A lower bound worked in full for BrNCO, (4e, 4o)

The model geometry is planar Cs, with these bond lengths in Å: C–O 1.16; C–N 1.22; N–Br 1.81. Angles: O–C–N 180°, Br–N–C 131°. H is the Coulomb Hamiltonian of 4 electrons in the 4 natural orbitals of a ¹A′ CASSCF/cc-pVDZ solution, with 26 inner orbitals (20 a′, 6 a″) kept full.

Orbitals (Cs labels; main atomic weights):
1 (a″): mixed π; O 2p 81%, C 2p 9%
2 (a′): in-plane π(C–O); O 2p 75%, C 2p 18%
3 (a′): in-plane π*(C–O, C–N); C 2p 52%, O 2p 21%, non-valence 15%
4 (a″): π*(C–O, C–N); C 2p 47%, N 2p 16%, non-valence 22%

With E_pq = Σ_σ a†_pσ a_qσ, and leaving out the constant energy of the nuclei and inner orbitals, H = Σ h_pq E_pq + ½ Σ (pq|rs)(E_pq E_rs − δ_qr E_ps). The integrals below, rounded to whole millihartrees (mEh), define this finite model, whose lower bounds say nothing about the continuum. Those not related to them by permutation symmetry are zero.
h₁₁ = −2366, h₂₂ = −2360, h₃₃ = −1610, h₄₄ = −1478, h₁₄ = −477, h₂₃ = −478
(11|11) = 652, (22|22) = 628, (33|33) = 573, (44|44) = 552, (11|22) = 583, (11|33) = 533, (11|44) = 565, (22|33) = 571, (22|44) = 522, (33|44) = 518
(12|12) = 28, (13|13) = 15, (14|14) = 163, (23|23) = 172, (24|24) = 15, (34|34) = 21
(11|14) = 184, (11|23) = 159, (12|13) = 13, (12|24) = 9, (12|34) = 20, (13|24) = 15, (13|34) = 7, (14|22) = 147, (14|23) = 136, (14|33) = 108, (14|44) = 116, (22|23) = 164, (23|33) = 110, (23|44) = 98, (24|34) = 4

Enclose its lowest singlet energy E by a trial state and a certificate short enough to check.

Energy bounds are rounded outwards (lower ones down, upper ones up), and floors on eigenvalues and the certificate's constant are rounded down. Gaps come from the printed energies.

The determinant Φ with occupations |2200⟩ has E₀ = 2h₁₁ + 2h₂₂ + (11|11) + (22|22) + 4(11|22) − 2(12|12) = −5896. These orthogonal functions have its spin:
E₃₂E₄₁Φ, with squared norm 4 and coupling to Φ −2(13|24) + 4(14|23) = 514
E₃₂²Φ/2, with coupling to Φ (23|23) = 172, lies −2h₂₂ + 2h₃₃ − (22|22) + (33|33) − 4(11|22) + 4(11|33) + 2(12|12) − 2(13|13) = 1271 above it
E₄₁²Φ/2, with coupling to Φ (14|14) = 163
E₃₁²E₄₂²Φ/4, with coupling to Φ 0
On Φ and these, H − E₀ has the lower triangle [0; 514, 6678; 172, 504, 1271; 163, 504, 0, 1458; 0, 514, 163, 172, 2875]. The coefficients 1, −0.06, −0.11, −0.09, 0.02 give E ≤ −5896 − 66.9543/1.035 ≤ −5960.69. Full CI, which is numerically exact, gives E ≤ −5962.565, so the correlation energy E₀ − E is 66.565 mEh.

On 4 electrons, H is a sum over pairs of K = (h + h′)/3 + v, where h and h′ act on the pair's two electrons and v is their repulsion. A singlet has on average 3 singlet and 3 triplet pairs. Each costs at least K's lowest eigenvalue for its spin (the D condition). The normalized pair 11 has 2×(−2366)/3 + 652 = −925.3, and 12 has (−2366 − 2360)/3 + 583 ± 28. Here are K's blocks, as rounded lower triangles, each with a floor on its eigenvalues that was proved by exact elimination.
Singlet 11, 14, 22, 23, 33, 44: [−925.3; 35.4, −553.3; 28.0, 12.7, −945.3; 18.4, 35.0, 6.6, −580.3; 15.0, 9.9, 172.0, −69.8, −500.3; 163.0, −60.8, 15.0, 5.7, 21.0, −433.3] ≥ −1014.6
Singlet 12, 13, 24, 34: [−964.3; 12.7, −777.3; −3.0, 156.0, −742.3; 151.0, −44.0, −57.3, −490.3] ≥ −1011.0
Triplet 12, 13, 24, 34: [−1020.3; −13.3, −807.3; 21.0, −116.0, −772.3; −121.0, 58.0, −65.3, −532.3] ≥ −1048.9
Triplet 14, 23: [−879.3; 5.0, −924.3] ≥ −924.9
So E ≥ −3×1014.6 − 3×1048.9 = −6190.5, a gap of 342% of the correlation energy.

Holes give the Q condition. The full shell has the Fock elements F₁₁ = −2366 + 652 + 2×583 − 28 + 2×533 − 15 + 2×565 − 163 = 1442, F₂₂ = −2360 + 628 + 2×583 − 28 + 2×571 − 172 + 2×522 − 15 = 1405, F₃₃ = −1610 + 573 + 2×533 − 15 + 2×571 − 172 + 2×518 − 21 = 1999, F₄₄ = −1478 + 552 + 2×565 − 163 + 2×522 − 15 + 2×518 − 21 = 2085, F₁₄ = 317 and F₂₃ = 293, and the energy tr(h + F) = −883. Its 4 holes have −F for h and the same repulsion, and form 3 singlet and 3 triplet pairs.
Singlet 11, 14, 22, 23, 33, 44: [−309.3; 110.8, −447.7; 28.0, 12.7, −308.7; 18.4, 35.0, 93.8, −391.7; 15.0, 9.9, 172.0, 17.4, −759.7; 163.0, 14.6, 15.0, 5.7, 21.0, −838.0] ≥ −887.6
Singlet 12, 13, 24, 34: [−338.0; 74.3, −599.0; 50.3, 156.0, −626.3; 151.0, 9.3, 4.3, −822.3] ≥ −866.2
Triplet 12, 13, 24, 34: [−394.0; 48.3, −629.0; −32.3, −116.0, −656.3; −121.0, 4.7, −3.7, −864.3] ≥ −894.8
Triplet 14, 23: [−773.7; 5.0, −735.7] ≥ −774.4
So E ≥ −883 − 3×887.6 − 3×894.8 = −6230.2, a gap of 402%.

Subtracting squares first does better. Let γ_pq = ⟨E_pq⟩ and Γ_pq,rs = Σ_στ ⟨a†_pσ a†_qτ a_sτ a_rσ⟩ = Γ_qp,sr = Γ_rs,pq in a real state, so that ⟨H⟩ = Σ h_pq γ_pq + ½ Σ (pr|qs) Γ_pq,rs. ‖B‖² is ⟨B†B⟩ summed over any spin components, P†_pq = a†_p↑a†_q↓ + a†_q↑a†_p↓ (one term if p = q), and σ_pq = a†_p σ a_q with Pauli's matrices.
s₁ = ‖E₁₄ + 0.55E₂₃ + 0.2E₃₂ + 0.19E₄₁‖² = 0.0361γ₁₁ + 0.04γ₂₂ + 0.3025γ₃₃ + γ₄₄ + 1.0361Γ₁₄,₄₁ + 0.3425Γ₂₃,₃₂ + 0.38Γ₁₁,₄₄ + 0.609Γ₁₂,₄₃ + 1.176Γ₁₃,₄₂ + 0.22Γ₂₂,₃₃
s₂ = ‖σ₂₃ − 0.35σ₂₂ − 0.11σ₃₂‖² = 0.4038γ₂₂ + 3γ₃₃ − 2.1γ₂₃ − 0.3675Γ₂₂,₂₂ − 2.0242Γ₂₃,₂₃ − 1.0121Γ₂₃,₃₂ + 1.869Γ₂₂,₂₃ + 0.66Γ₂₂,₃₃
s₃ = ‖P†₂₂ + 0.41P†₁₁ + 0.13P†₃₃ + 0.09P†₄₄‖² = 1.1931 − 0.1681γ₁₁ − γ₂₂ − 0.0169γ₃₃ − 0.0081γ₄₄ + 0.08405Γ₁₁,₁₁ + 0.5Γ₂₂,₂₂ + 0.00845Γ₃₃,₃₃ + 0.00405Γ₄₄,₄₄ + 0.41Γ₁₁,₂₂ + 0.0533Γ₁₁,₃₃ + 0.0369Γ₁₁,₄₄ + 0.13Γ₂₂,₃₃ + 0.09Γ₂₂,₄₄ + 0.0117Γ₃₃,₄₄
s₄ = ‖E₂₃ − 0.23E₄₄ + 0.13E₄₁ + 0.11E₃₂‖² = 0.0169γ₁₁ + 0.0121γ₂₂ + γ₃₃ + 0.0529γ₄₄ − 0.0598γ₁₄ + 0.0169Γ₁₄,₄₁ + 1.0121Γ₂₃,₃₂ + 0.0529Γ₄₄,₄₄ + 0.26Γ₁₂,₄₃ + 0.0286Γ₁₃,₄₂ − 0.0598Γ₁₄,₄₄ + 0.22Γ₂₂,₃₃ − 0.5106Γ₂₄,₃₄
s₅ = ‖P†₁₁ + 0.17P†₁₄ + 0.11P†₄₄ + 0.06P†₂₃‖² = 1.0771 − 1.0289γ₁₁ − 0.0036γ₂₂ − 0.0036γ₃₃ − 0.041γ₄₄ − 0.3774γ₁₄ + 0.5Γ₁₁,₁₁ + 0.0289Γ₁₄,₁₄ + 0.0289Γ₁₄,₄₁ + 0.0036Γ₂₃,₂₃ + 0.0036Γ₂₃,₃₂ + 0.00605Γ₄₄,₄₄ + 0.34Γ₁₁,₁₄ + 0.12Γ₁₁,₂₃ + 0.11Γ₁₁,₄₄ + 0.0204Γ₁₄,₂₃ + 0.0204Γ₁₄,₃₂ + 0.0374Γ₁₄,₄₄ + 0.0132Γ₂₃,₄₄
s₆ = ‖P†₁₃ + 0.86P†₁₂ + 0.07P†₃₄‖² = 3.489 − 1.7396γ₁₁ − 0.7396γ₂₂ − 1.0049γ₃₃ − 0.0049γ₄₄ − 0.14γ₁₄ − 1.72γ₂₃ + 0.7396Γ₁₂,₁₂ + 0.7396Γ₁₂,₂₁ + Γ₁₃,₁₃ + Γ₁₃,₃₁ + 0.0049Γ₃₄,₃₄ + 0.0049Γ₃₄,₄₃ + 1.72Γ₁₂,₁₃ + 1.72Γ₁₂,₃₁ + 0.1204Γ₁₂,₃₄ + 0.1204Γ₁₂,₄₃ + 0.14Γ₁₃,₃₄ + 0.14Γ₁₃,₄₃
s₇ = ‖P†₁₂ − 0.87P†₁₃ + 0.13P†₃₄‖² = 3.5476 − 1.7569γ₁₁ − γ₂₂ − 0.7738γ₃₃ − 0.0169γ₄₄ + 0.2262γ₁₄ + 1.74γ₂₃ + Γ₁₂,₁₂ + Γ₁₂,₂₁ + 0.7569Γ₁₃,₁₃ + 0.7569Γ₁₃,₃₁ + 0.0169Γ₃₄,₃₄ + 0.0169Γ₃₄,₄₃ − 1.74Γ₁₂,₁₃ − 1.74Γ₁₂,₃₁ + 0.26Γ₁₂,₃₄ + 0.26Γ₁₂,₄₃ − 0.2262Γ₁₃,₃₄ − 0.2262Γ₁₃,₄₃
s₈ = ‖E₂₄ + 0.7E₃₄ + 0.4E₂₁‖² = 0.16γ₁₁ + 1.49γ₄₄ + 0.8γ₁₄ + 0.16Γ₁₂,₂₁ + Γ₂₄,₄₂ + 0.49Γ₃₄,₄₃ + 0.8Γ₁₂,₂₄ + 0.56Γ₁₃,₂₄ + 1.4Γ₂₄,₄₃
s₉ = ‖P†₁₁ − 0.42P†₂₂ + 0.1P†₄₄ − 0.02P†₃₃‖² = 1.1868 − γ₁₁ − 0.1764γ₂₂ − 0.0004γ₃₃ − 0.01γ₄₄ + 0.5Γ₁₁,₁₁ + 0.0882Γ₂₂,₂₂ + 0.0002Γ₃₃,₃₃ + 0.005Γ₄₄,₄₄ − 0.42Γ₁₁,₂₂ − 0.02Γ₁₁,₃₃ + 0.1Γ₁₁,₄₄ + 0.0084Γ₂₂,₃₃ − 0.042Γ₂₂,₄₄ − 0.002Γ₃₃,₄₄
s₁₀ = ‖E₂₄ − 0.99E₂₁ − 0.86E₃₄‖² = 0.9801γ₁₁ + 1.7396γ₄₄ − 1.98γ₁₄ + 0.9801Γ₁₂,₂₁ + Γ₂₄,₄₂ + 0.7396Γ₃₄,₄₃ − 1.98Γ₁₂,₂₄ + 1.7028Γ₁₃,₂₄ − 1.72Γ₂₄,₄₃

In ⟨H⟩ − 282s₁ − 18s₂ − 118s₃ − 243s₄ − 232s₅ − 55.6s₆ − 38.4s₇ − 59s₈ − 53s₉ − 14.5s₁₀, these coefficients change:
constant: −1.1931×118 − 1.0771×232 − 3.489×55.6 − 3.5476×38.4 − 1.1868×53 ≥ −783.79
γ₁₁: −2366 − 0.0361×282 + 0.1681×118 − 0.0169×243 + 1.0289×232 + 1.7396×55.6 + 1.7569×38.4 − 0.16×59 + 53 − 0.9801×14.5 ≈ −1928.21
γ₂₂: −2360 − 0.04×282 − 0.4038×18 + 118 − 0.0121×243 + 0.0036×232 + 0.7396×55.6 + 38.4 + 0.1764×53 ≈ −2173.78
γ₃₃: −1610 − 0.3025×282 − 3×18 + 0.0169×118 − 243 + 0.0036×232 + 1.0049×55.6 + 0.7738×38.4 + 0.0004×53 ≈ −1903.87
γ₄₄: −1478 − 282 + 0.0081×118 − 0.0529×243 + 0.041×232 + 0.0049×55.6 + 0.0169×38.4 − 1.49×59 + 0.01×53 − 1.7396×14.5 ≈ −1874.07
γ₁₄: −954 + 0.0598×243 + 0.3774×232 + 0.14×55.6 − 0.2262×38.4 − 0.8×59 + 1.98×14.5 ≈ −871.3
γ₂₃: −956 + 2.1×18 + 1.72×55.6 − 1.74×38.4 ≈ −889.38
Γ₁₁,₁₁: 326 − 0.08405×118 − 0.5×232 − 0.5×53 ≈ 173.58
Γ₁₂,₁₂: 583 − 0.7396×55.6 − 38.4 ≈ 503.48
Γ₁₂,₂₁: 28 − 0.7396×55.6 − 38.4 − 0.16×59 − 0.9801×14.5 ≈ −75.17
Γ₁₃,₁₃: 533 − 55.6 − 0.7569×38.4 ≈ 448.34
Γ₁₃,₃₁: 15 − 55.6 − 0.7569×38.4 ≈ −69.66
Γ₁₄,₁₄: 565 − 0.0289×232 ≈ 558.3
Γ₁₄,₄₁: 163 − 1.0361×282 − 0.0169×243 − 0.0289×232 ≈ −139.99
Γ₂₂,₂₂: 314 + 0.3675×18 − 0.5×118 − 0.0882×53 ≈ 256.94
Γ₂₃,₂₃: 571 + 2.0242×18 − 0.0036×232 ≈ 606.6
Γ₂₃,₃₂: 172 − 0.3425×282 + 1.0121×18 − 1.0121×243 − 0.0036×232 ≈ −153.14
Γ₂₄,₄₂: 15 − 59 − 14.5 = −58.5
Γ₃₃,₃₃: 286.5 − 0.00845×118 − 0.0002×53 ≈ 285.49
Γ₃₄,₃₄: 518 − 0.0049×55.6 − 0.0169×38.4 ≈ 517.08
Γ₃₄,₄₃: 21 − 0.0049×55.6 − 0.0169×38.4 − 0.49×59 − 0.7396×14.5 ≈ −19.56
Γ₄₄,₄₄: 276 − 0.00405×118 − 0.0529×243 − 0.00605×232 − 0.005×53 ≈ 261
Γ₁₁,₁₄: 368 − 0.34×232 = 289.12
Γ₁₁,₂₂: 28 − 0.41×118 + 0.42×53 = 1.88
Γ₁₁,₂₃: 26 − 0.12×232 = −1.84
Γ₁₁,₃₃: 15 − 0.0533×118 + 0.02×53 ≈ 9.77
Γ₁₁,₄₄: 163 − 0.38×282 − 0.0369×118 − 0.11×232 − 0.1×53 ≈ 20.67
Γ₁₂,₁₃: 318 − 1.72×55.6 + 1.74×38.4 ≈ 289.18
Γ₁₂,₂₄: 18 − 0.8×59 + 1.98×14.5 = −0.49
Γ₁₂,₃₁: 26 − 1.72×55.6 + 1.74×38.4 ≈ −2.82
Γ₁₂,₃₄: 30 − 0.1204×55.6 − 0.26×38.4 ≈ 13.32
Γ₁₂,₄₃: 272 − 0.609×282 − 0.26×243 − 0.1204×55.6 − 0.26×38.4 ≈ 20.4
Γ₁₃,₂₄: 40 − 0.56×59 − 1.7028×14.5 ≈ −17.73
Γ₁₃,₃₄: 14 − 0.14×55.6 + 0.2262×38.4 ≈ 14.9
Γ₁₃,₄₂: 272 − 1.176×282 − 0.0286×243 ≈ −66.58
Γ₁₃,₄₃: 216 − 0.14×55.6 + 0.2262×38.4 ≈ 216.9
Γ₁₄,₂₃: 40 − 0.0204×232 ≈ 35.27
Γ₁₄,₃₂: 30 − 0.0204×232 ≈ 25.27
Γ₁₄,₄₄: 232 + 0.0598×243 − 0.0374×232 ≈ 237.85
Γ₂₂,₂₃: 328 − 1.869×18 ≈ 294.36
Γ₂₂,₃₃: 172 − 0.22×282 − 0.66×18 − 0.13×118 − 0.22×243 − 0.0084×53 ≈ 28.83
Γ₂₂,₄₄: 15 − 0.09×118 + 0.042×53 ≈ 6.61
Γ₂₃,₄₄: 8 − 0.0132×232 ≈ 4.94
Γ₂₄,₃₄: 196 + 0.5106×243 ≈ 320.08
Γ₂₄,₄₃: 8 − 1.4×59 + 1.72×14.5 = −49.66
Γ₃₃,₄₄: 21 − 0.0117×118 + 0.002×53 ≈ 19.73
Sharing each, unrounded, among its equal moments gives new integrals, and a new K.
Singlet 11, 14, 22, 23, 33, 44: [−938.31; −0.93, −849.12; 1.88, 12.73, −935.31; −1.30, 30.27, −1.49, −905.76; 9.77, 9.90, 28.83, −54.07, −698.26; 20.67, −37.18, 6.61, 3.49, 19.73, −727.38] ≥ −940.71
Singlet 12, 13, 24, 34: [−939.03; −5.05, −898.69; 1.54, −42.16, −885.78; 16.86, −29.32, −13.02, −761.79] ≥ −940.77
Triplet 12, 13, 24, 34: [−788.68; −2.23, −759.36; −2.03, 24.43, −768.78; −3.54, 44.22, 36.64, −722.68] ≥ −789.07
Triplet 14, 23: [−569.14; 5.00, −599.47] ≥ −600.28
So E ≥ −783.79 − 3×940.77 − 3×789.07 = −5973.31, a gap of 16%, and with the short trial state −5973.31 ≤ E ≤ −5960.69.

What each square buys, with the weights optimized afresh each time:
square | E ≥ with those up to it | E ≥ with all but it
s₁ | −6085.9 | −6112.0
s₂ | −6074.5 | −5988.2
s₃ | −6050.2 | −6024.2
s₄ | −6032.1 | −5996.8
s₅ | −6030.6 | −6019.3
s₆ | −6002.4 | −6016.1
s₇ | −5979.8 | −6000.3
s₈ | −5974.5 | −5979.2
s₉ | −5974.4 | −5974.5
s₁₀ | −5972.5 | −5974.4

A semidefinite program over all squares of aa, a†a† and a†a (DQG) certifies −5963.979 (a gap of 2.1%, in 0.03 s). Adding T1 and T2′, the sums of two squares of cubic operators whose three-electron terms cancel, gives −5962.891 (a gap of 0.49%, in 0.07 s).